Ground-state bootstrap of two capacitively coupled Josephson junctions

Superconducting islands 1 and 2 and the ground, 0, are joined by the junctions 1–0 and 1–2. A junction of the default area, 1, has capacitance C and Josephson energy 10, in units of e²/2C. A further capacitance C joins 2–0. H = 4nᵀc⁻¹n + V, where c is the capacitance matrix in units of C, nⱼ = −i ∂/∂φⱼ counts Cooper pairs, with no cut-off, and
  V = −10 cos φ₁ − 10 cos(φ₁ − φ₂).
Bound the ground energy E₀ on both sides.

Bounds, including derived ones, are rounded outwards (lower ones down, upper ones up). Gaps and growth factors come from the printed numbers.

Here c = [2, −1; −1, 2], so the charging energy is (8n₁² + 8n₁n₂ + 8n₂²)/3. The ground state is invariant under (φ₁, φ₂) → (−φ₁, −φ₂). For an angle θ, write i[H, θ] = 2κm with [θ, m] = i, and V′ = i[m, V]. The stationarity of m sin tθ is the recursion 2κt⟨m cos tθ m⟩ = ⟨V′ sin tθ⟩ − ½κt³⟨cos tθ⟩. For instance, at t = 1:
  θ = φ₁: κ = 8/3, m = n₁ + 0.5n₂, V′ = 10 sin φ₁ + 5 sin(φ₁ − φ₂)
    ⟨m cos θ m⟩ = (30 − 8⟨cos φ₁⟩ + 15⟨cos φ₂⟩ − 30⟨cos 2φ₁⟩ − 15⟨cos(2φ₁ − φ₂)⟩)/32
  θ = φ₁ − φ₂: κ = 8/3, m = 0.5n₁ − 0.5n₂, V′ = 5 sin φ₁ + 10 sin(φ₁ − φ₂)
    ⟨m cos θ m⟩ = (30 + 15⟨cos φ₂⟩ − 8⟨cos(φ₁ − φ₂)⟩ − 15⟨cos(2φ₁ − φ₂)⟩ − 30⟨cos(2φ₁ − 2φ₂)⟩)/32

For a real periodic F, H is the local energy ε = (H exp F)/exp F plus a positive form in the operators ∂ⱼ − ∂ⱼF. Take
  F = cos φ₁ + cos(φ₁ − φ₂)
  ∂₁F = −sin φ₁ − sin(φ₁ − φ₂)
  ∂₂F = sin(φ₁ − φ₂)
  ε = (−8 − 22 cos φ₁ − 4 cos φ₂ + 4 cos 2φ₁ − 22 cos(φ₁ − φ₂) + 4 cos(2φ₁ − φ₂) + 4 cos(2φ₁ − 2φ₂))/3
A sum of squares proves ε ≥ −14.8, so E₀ ≥ −14.8. With more harmonics,
  F = 1.38 cos φ₁ + 0.33 cos φ₂ − 0.07 cos 2φ₁ + 1.38 cos(φ₁ − φ₂) − 0.02 cos(2φ₁ − φ₂) − 0.07 cos(2φ₁ − 2φ₂)
  ε = (−39581 − 47262 cos φ₁ − 12612 cos φ₂ + 13444 cos 2φ₁ + 6486 cos(φ₁ + φ₂) − 47262 cos(φ₁ − φ₂) + 893 cos 2φ₂ − 3864 cos 3φ₁ − 462 cos(2φ₁ + φ₂) + 18768 cos(2φ₁ − φ₂) + 6486 cos(φ₁ − 2φ₂) + 196 cos 4φ₁ − 2760 cos(3φ₁ − φ₂) + 13444 cos(2φ₁ − 2φ₂) + 84 cos(4φ₁ − φ₂) − 2760 cos(3φ₁ − 2φ₂) − 462 cos(2φ₁ − 3φ₂) + 208 cos(4φ₁ − 2φ₂) − 3864 cos(3φ₁ − 3φ₂) + 84 cos(4φ₁ − 3φ₂) + 196 cos(4φ₁ − 4φ₂))/7500
Now ε ≥ −13.59, so E₀ ≥ −13.59.

At level L, an operator O combines products of up to L of V's exponentials, and of up to L − 1 with one nⱼ. Every state has ⟨O†O⟩ ≥ 0, and the ground state is stationary and has ⟨O†[H, O]⟩ ≥ 0 too. The least and greatest ⟨H⟩ that they allow bound E₀, by exactly checked semidefinite duals. The gap is from the lower bound to the best trial energy, relative to the zero-point energy, E₀ − min V ≈ 6.73.

L | operators | lower, from ⟨O†O⟩ alone | lower | upper | gap | seconds
1 | 7 | −13.85 | −13.76 | none | 0.072 | 0.06
2 | 23 | −13.304 | −13.2814 | −11.68 | 0.0013 | 0.1
3 | 51 | −13.2776 | −13.27335 | −13.196 | 7.1×10⁻⁵ | 1
4 | 91 | −13.2743 | −13.272920 | −13.250 | 7.6×10⁻⁶ | 8

Trial states give E₀ ≤ −11.78 (a product state) and E₀ ≤ −13.272869 (all |nⱼ| ≤ 15). With constraints left out at level 2:

restriction | lower | distance from the best trial energy grows by
no exponential multiplies an nⱼ | −13.369 | ×11
only multiples of one term's angle | −13.2826 | ×1.1
⟨O†[H, O]⟩ ≥ 0 only at level 1, stationarity kept | −13.303 | ×3.5
no product of two exponentials | −13.324 | ×6.0
no new operator uses φ₁ − φ₂ | −13.50 | ×27

The constraints bound other means too. The last two columns are uncertified.

mean of | certified at level 2, with ⟨H⟩ ≤ the trial energy | an optimum of ⟨O†O⟩ ≥ 0 at level 1 | product state
cos φ₁ | [0.8212, 0.8243] | 0.82 | 0.86
cos(φ₁ − φ₂) | [0.8212, 0.8243] | 0.82 | 0.69
n₁² | [1.0069, 1.0165] | 0.84 | 0.85
n₁n₂ | [−0.5101, −0.5012] | −0.42 | 0 within 10⁻⁴
n₂² | [0.683, 0.699] | 0.57 | 0.57

O = sin φ₁ − sin(φ₁ − φ₂) has zero mean, ⟨O[H, O]⟩ ≤ 2.088 and ⟨O²⟩ ≥ 0.395, so E₁ − E₀ ≤ 5.287 (diagonalization gives 4.665). The harmonic approximation min V + ½Σω, with min V ≈ −20 and ω ≈ 5.16, 8.94, gives −12.95, which is provably too high.